Consistent marginals for a spin-(1, 3/2, ½, ½) Heisenberg branched chain with four sites and two pendant spins per cell

Each cell n ∈ ℤ has spins aₙ, bₙ, cₙ and dₙ of lengths 1, 3/2, ½ and ½ (ħ = 1), and

H = Σₙ [aₙ·bₙ + bₙ·cₙ + bₙ·bₙ₊₁ + cₙ·dₙ].

Bound the ground-state energy per cell, e, by requiring a cluster's density matrix to look translation invariant.

Gaps and percentages come from the printed, rounded numbers.

On the consecutive sites a₁, b₁, c₁, d₁, a₂, b₂ (written a₁…b₂), sharing each term equally among its copies gives

K = (1/2) (a₁·b₁ + a₂·b₂) + b₁·c₁ + b₁·b₂ + c₁·d₁,

whose translates add up to H. The lowest sectors of K begin at −6.5020 for total spin 0 (10 multiplets), −6.253 for 1 (25) and −5.689 for 2 (29). So e ≥ −6.5020 (bounds are verified and rounded outwards). Averaged over translations, the true state has the same reduced density matrix (marginal) on a₁b₁ and a₂b₂, and minimizing ⟨K⟩ under that condition raises the bound to −6.4559. To see what matters, each row below requires one more operator to have the same mean on all its copies in the cluster. Each was picked for its gain and simplicity, from up to 13 tried at that step.

operator | copies' means in the previous optimal density matrix | e ≥ | part of the full gain so far
aₙ·bₙ | −1.97, −2.13 | −6.4559 | 100%

The multipliers of these conditions add terms that cancel between translates. Rounded, they give the certificate

K′ = a₁·b₁ + b₁·c₁ + b₁·b₂ + c₁·d₁.

The cluster also holds a₂, which this operator leaves free but the sectors count. The lowest sectors of K′ begin at −6.4559 for total spin 0, −6.4559 for 1 and −6.4559 for 2. So e ≥ −6.4559.

Matrix-product states of bond dimension χ give e ≤ −5.323 (χ = 2), −5.694 (χ = 4), −5.744 (χ = 8), −5.762 (χ = 16) and −5.767 (χ = 32). The best product state found has −4.750, so the correlation energy is about 1.017. The table's three lower bounds impose no condition, equal means for the terms of H, and equal marginals. The gap from the third to −5.767 is given relative to the correlation energy.

best cluster tried of each length | states | no condition | terms of H | marginals | gap | time
b₁…b₂ | 192 | −6.640 | −6.640 | −6.640 | 86% | 0.6 s
a₁…b₂ | 576 | −6.5020 | −6.4559 | −6.4559 | 68% | 0.4 s
a₁…c₂ | 1152 | −6.459 | −6.407 | −6.396 | 62% | 0.5 s
a₁…d₂ | 2304 | −6.396 | −6.396 | −6.396 | 62% | 0.8 s
a₁…a₃ | 6912 | −6.396 | −6.396 | −6.184 | 41% | 5 s

Hence −6.184 ≤ e ≤ −5.767. The lower bound comes from the marginals on a₁…a₃, by a separate certificate that is not printed. On a₁…a₃, operators outside H close 34% of the gap left at −6.396.

uncertified mean | optimum on 6 spins | on 9 | trial state
aₙ·bₙ | −2.038 | −1.864 | −2.020
bₙ·cₙ | −0.807 | −0.776 | −0.811
bₙ·bₙ₊₁ | −3.058 | −3.003 | −2.410
cₙ·dₙ | −0.553 | −0.541 | −0.526

The optimum has entropy 0.26 bits on a₁…b₂ but 2.24 on a₁b₁, a drop that no translation-invariant state can have. On a₁…a₃ the drop is 1.0 bits.